When do the charges 3 and −4 bind the state (1,1,1)?

An electron in ℝ³ has H = −½Δ − 3/r_A + 4/r_B in atomic units, with A and B fixed R apart. In ξ = (r_A+r_B)/R and η = (r_B−r_A)/R, that state has axial angular momentum m = 1, one node in ξ and one node in η. We enclose the critical distance R* beyond which its energy E is negative.

Bounds are rounded outwards (lower ones down, upper ones up). Gaps and percentages come from the printed bounds, and the last table's shares are rounded down.

Far apart it is A's n = 4 parabolic state with n₁ = 1 and n₂ = 1, and E ≈ −9/32 + 4/R, whose first two terms cancel at R = 128/9. By scaling, a level once bound stays so as R grows. At zero energy, 2r_Ar_B·H splits into X = −∂(ξ²−1)∂ + 1/(ξ²−1) + Rξ and Y = −∂(1−η²)∂ + 1/(1−η²) − 7Rη. The state is bound exactly when X's second eigenvalue α and Y's second β have α + β < 0.
Put κ² = 2R and x = κ(ξ−1). Expand in Laguerre functions, f = √x e^(−x/2) Σ cₖLₖ⁽¹⁾(x), whose squared norms go as the binomials C(k+1,1). X is the diagonal κ(2k+2) + κ²/2 + ¼, plus D†D with D = x d/dx + ½, minus 0.5κ/(x+2κ). D†D is a sum of squares, Σ ¼C(k+1,1)[k·cₖ₋₁ − (k+2)cₖ₊₁]². The last term is −1/4 plus more squares, since f²x/(x+2κ) is the minimum of (f−d)² + xd²/(2κ) over a second series d with coefficients dₖ. On series Σ (2l+1)uₗPₗ⁽¹⁾(η) of associated Legendre functions, Y has the form Σ C(l+1,2)[(2l+1)(l²+l−7R)uₗ² + 7R(l+2)(uₗ−uₗ₊₁)²]. Dropping squares lowers every eigenvalue, setting coefficients to zero raises it, and the negative pivots of Gaussian elimination count a form's negative eigenvalues. Forms are shown rounded, but their pivots come from the exact ones.

Take κ = 4.8, so R = 11.52, and drop the squares that reach k ≥ 4 or l ≥ 10. X − 32.5 leaves a tail ≥ 27.0 and
−11.38c₀² − 3.56c₁² + 23.46c₂² + 69.68c₃² + 0.25(2c₁)² + 0.5(c₀ − 3c₂)² + 0.75(2c₁ − 4c₃)² + 0.25(c₀ − d₀)² + 0.5(c₁ − d₁)² + 0.75(c₂ − d₂)² + (c₃ − d₃)² + 0.05208(d₀ − d₁)² + 0.1563(d₁ − d₂)² + 0.3125(d₂ − d₃)²,
with the pivots 0.302 (d₀), −10.8 (c₀), 0.700 (d₁), 0.583 (c₁), 1.16 (d₂), 28.4 (c₂), 1.23 (d₃), 18.3 (c₃), so α ≥ 32.5. Y + 32.5 leaves a tail ≥ 61.8 and this matrix:
l | diagonal | to l+1 | pivot
1 | 103.5 | −241.9 | 104
2 | 577.5 | −967.7 | 12.0
3 | 1869 | −2419 | −75916
4 | 4725 | −4838 | 4802
5 | 10313 | −8467 | 5438
6 | 20339 | −13548 | 7154
7 | 37170 | −20321 | 11513
8 | 63954 | −29030 | 28087
9 | 64821 | – | 34815
With one negative pivot, β ≥ −32.5, so R* ≥ 11.52.

Take κ = 4.9, so R = 12.005, and zero the coefficients with k ≥ 4 or l ≥ 10. X − 34 leaves the form
−12.20c₀² − 4.79c₁² + 22.22c₂² + 68.82c₃² + 0.25(2c₁)² + 0.5(c₀ − 3c₂)² + 0.75(2c₁ − 4c₃)² + (3c₂)² + 1.25(4c₃)² + 0.25(c₀ − d₀)² + 0.5(c₁ − d₁)² + 0.75(c₂ − d₂)² + (c₃ − d₃)² + 0.05102(d₀ − d₁)² + 0.1531(d₁ − d₂)² + 0.3061(d₂ − d₃)² + 0.5102d₃²,
with the pivots 0.301 (d₀), −11.7 (c₀), 0.696 (d₁), −0.649 (c₁), 1.19 (d₂), 36.2 (c₂), 1.74 (d₃), 156 (c₃), so α < 34. Y + 34 leaves this matrix:
l | diagonal | to l+1 | pivot
1 | 108 | −252.1 | 108
2 | 600 | −1008 | 11.5
3 | 1932 | −2521 | −86419
4 | 4860 | −5042 | 4934
5 | 10560 | −8824 | 5407
6 | 20748 | −14118 | 6349
7 | 37800 | −21177 | 6405
8 | 64872 | −30253 | −5148
9 | 106020 | – | 283790
With 2 negative pivots, β < −34, so R* < 12.005.

With R tuned, longer cuts close in on R*:
Laguerre terms | Legendre terms | R* ≥ | R* < | gap/R* | time
3 | 3 | 5.67 | none | – | 10 ms
3 | 5 | 8.7 | 17.5 | 75% | 10 ms
3 | 7 | 10.4 | 12.2 | 15% | 10 ms
4 | 9 | 11.716 | 11.768 | 0.44% | 20 ms
6 | 11 | 11.75894 | 11.75957 | 0.0054% | 30 ms
9 | 13 | 11.759464 | 11.759480 | 0.00014% | 40 ms
13 | 13 | 11.7594764 | 11.7594769 | 4.3×10⁻⁶% | 50 ms
The estimate 128/9 was 21% too large.

Past 11.8, separation at E < 0 encloses the energy:
R | E | share of −9/32, at least | large-R series
13 | [−0.0167, −0.0166] | 5.9% | 0.0264
15 | [−0.0421, −0.0420] | 14% | −0.0146
19 | [−0.0837, −0.0836] | 29% | −0.0707
24 | [−0.121, −0.120] | 42% | −0.115
35 | [−0.169, −0.168] | 59% | −0.167
59 | [−0.214, −0.213] | 75% | −0.213